Three quarks of masses 3/2, 2 and 3 with a Coulomb strength of 0.6

In the 3D continuum (ħ = 1), with no exchange symmetry imposed, H = p₁²/3 + p₂²/4 + p₃²/6 + Σ (rᵢⱼ − 0.6/rᵢⱼ). Bound the lowest energy E at zero total momentum.

Final and intermediate bounds are rounded outwards (lower ones down, upper ones up), with their coefficients rounded in the safe direction. Gaps come from the printed numbers.

1. Sharing the kinetic energy. Each of these momenta is conjugate to its pair's separation, and is squared using p₁ + p₂ + p₃ = 0:
k₁₂ = 0.55p₁ − 0.45p₂, k₁₂² = 0.55p₁² + 0.45p₂² − 0.2475p₃²
k₁₃ = 0.6p₁ − 0.4p₃, k₁₃² = 0.6p₁² − 0.24p₂² + 0.4p₃²
k₂₃ = 0.6p₂ − 0.4p₃, k₂₃² = −0.24p₁² + 0.6p₂² + 0.4p₃²
The kinetic energy is at least 0.354k₁₂² + 0.346k₁₃² + 0.289k₂₃², term by term:
p₁²: 0.55·0.354 + 0.6·0.346 − 0.24·0.289 ≤ 1/3
p₂²: 0.45·0.354 − 0.24·0.346 + 0.6·0.289 ≤ 1/4
p₃²: −0.2475·0.354 + 0.4·0.346 + 0.4·0.289 ≤ 1/6

2. The pairs. H is at least the sum of three pair Hamiltonians, each its ak² plus its potential. If φu > 0 and Q = r(h − ε)(φu)/φ ≥ 0, then h ≥ ε, by Barta's inequality. The polynomial u is the series solution of Q = 0, cut off and rounded down.
As 0.354 ≥ 1/2.83, pair 12 is at least h/2.83, with h = −∇² − 1.698/r + 2.83r.
ε = 2.29, φ = exp(−3.1r): Q = −ru″ − (2 − 6.2r)u′ + (4.502 − 11.9r + 2.83r²)u.
Then u = 1 + 2.251r + 2.031r² + 0.8642r³ gives Q ≥ 0.004202r + 0.000662r² + 2.1661r³ − 4.5363r⁴ + 2.4456r⁵ ≥ 0, as 4.5363² ≤ 4·2.1661·2.4456.
As 0.346 ≥ 1/2.90, pair 13 is at least h/2.90, with h = −∇² − 1.74/r + 2.90r.
ε = 2.28, φ = exp(−3.1r): Q = −ru″ − (2 − 6.2r)u′ + (4.46 − 11.89r + 2.9r²)u.
Then u = 1 + 2.23r + 1.98r² + 0.814r³ gives Q ≥ 0.0018r + 0.0001r² + 1.695r³ − 3.937r⁴ + 2.360r⁵ ≥ 0, as 3.937² ≤ 4·1.695·2.360.
As 0.289 ≥ 1/3.47, pair 23 is at least h/3.47, with h = −∇² − 2.082/r + 3.47r.
ε = 2.10, φ = exp(−2.9r): Q = −ru″ − (2 − 5.8r)u′ + (3.718 − 10.51r + 3.47r²)u.
Then u = 1 + 1.859r + 1.197r² gives Q ≥ 0.001962r + 2.2675r² − 6.1298r³ + 4.1535r⁴ ≥ 0, as 6.1298² ≤ 4·2.2675·4.1535.
So E ≥ 2.29/2.83 + 2.28/2.90 + 2.10/3.47 ≥ 2.200.

3. A Gaussian. Take ψ = exp(−(3r₁₂² + 4r₁₃² + 5r₂₃²)/2), and read its coefficients as conductances, with Laplacian
L = [7, −3, −4; −3, 8, −5; −4, −5, 9].
With node 3 grounded, its inverse is [8, 3; 3, 7]/47.
The resistances Rᵢⱼ are 9 (12), 8 (13) and 7 (23), over 47. Each component of rᵢⱼ has the variance Rᵢⱼ/2, so ⟨r⟩ = 2√(R/π) and ⟨1/r⟩ = 2/√(πR), while ⟨pᵢ²⟩ = 3Lᵢᵢ/2. The kinetic energy is (3/4)(7/(3/2) + 8/2 + 9/3) = 35/4, Σ⟨1/r⟩ = 2√(47/π)·(1/√9 + 1/√8 + 1/√7) ≥ 8.2374, and Σ⟨r⟩ = 2(√9 + √8 + √7)/√(47π) ≤ 1.3948.

4. The upper bound. Stretching that state by t gives ⟨H⟩ ≤ 35/(4t²) + 1.3948t − 4.9424/t. At t = 1.8, E ≤ 2.466.

Result: 2.200 ≤ E ≤ 2.466. The gap is 9.9% of the trial state's kinetic energy, (35/4)/1.8² ≈ 2.70. Exact pair levels, which guided each ε, would give 2.295, and a basis of Gaussians gives 2.355 (both uncertified).

Second case. With no exchange symmetry imposed, H = p₁²/3 + p₂²/4 + p₃²/6 + Σ (rᵢⱼ − 1/rᵢⱼ).

1. Sharing the kinetic energy.
k₁₂ = 0.56p₁ − 0.44p₂, k₁₂² = 0.56p₁² + 0.44p₂² − 0.2464p₃²
k₁₃ = 0.6p₁ − 0.4p₃, k₁₃² = 0.6p₁² − 0.24p₂² + 0.4p₃²
k₂₃ = 0.58p₂ − 0.42p₃, k₂₃² = −0.2436p₁² + 0.58p₂² + 0.42p₃²
The kinetic energy is at least 0.364k₁₂² + 0.334k₁₃² + 0.292k₂₃², term by term:
p₁²: 0.56·0.364 + 0.6·0.334 − 0.2436·0.292 ≤ 1/3
p₂²: 0.44·0.364 − 0.24·0.334 + 0.58·0.292 ≤ 1/4
p₃²: −0.2464·0.364 + 0.4·0.334 + 0.42·0.292 ≤ 1/6

2. The pairs.
As 0.364 ≥ 1/2.75, pair 12 is at least h/2.75, with h = −∇² − 2.75/r + 2.75r.
ε = 0.38, φ = exp(−3r): Q = −ru″ − (2 − 6r)u′ + (3.25 − 9.38r + 2.75r²)u.
Then u = 1 + 1.625r + 0.9418r² gives Q ≥ 0.00045r + 1.8699r² − 4.3654r³ + 2.5899r⁴ ≥ 0, as 4.3654² ≤ 4·1.8699·2.5899.
As 0.334 ≥ 1/3.00, pair 13 is at least h/3.00, with h = −∇² − 3/r + 3.00r.
ε = 0.07, φ = exp(−3.1r): Q = −ru″ − (2 − 6.2r)u′ + (3.2 − 9.68r + 3r²)u.
Then u = 1 + 1.6r + 0.89r² gives Q ≥ 0.02r + 1.39r² − 3.82r³ + 2.67r⁴ ≥ 0, as 3.82² ≤ 4·1.39·2.67.
As 0.292 ≥ 1/3.43, pair 23 is at least h/3.43, with h = −∇² − 3.43/r + 3.43r.
ε = −0.55, φ = exp(−3.3r): Q = −ru″ − (2 − 6.6r)u′ + (3.17 − 10.34r + 3.43r²)u.
Then u = 1 + 1.58r + 0.849r² gives Q ≥ 0.01 + 0.0026r + 0.9909r² − 3.360r³ + 2.912r⁴ ≥ 0, as 3.360² ≤ 4·0.9909·2.912.
So E ≥ 0.38/2.75 + 0.07/3.00 − 0.55/3.43 ≥ 0.001.

3. A Gaussian. As in the last case.

4. The upper bound. Stretching that state by t gives ⟨H⟩ ≤ 35/(4t²) + 1.3948t − 8.2374/t. At t = 1.52, E ≤ 0.488.

Result: 0.001 ≤ E ≤ 0.488. The gap is 12.8% of the trial state's kinetic energy, (35/4)/1.52² ≈ 3.79. Exact pair levels would give 0.107, and a basis of Gaussians gives 0.233 (both uncertified).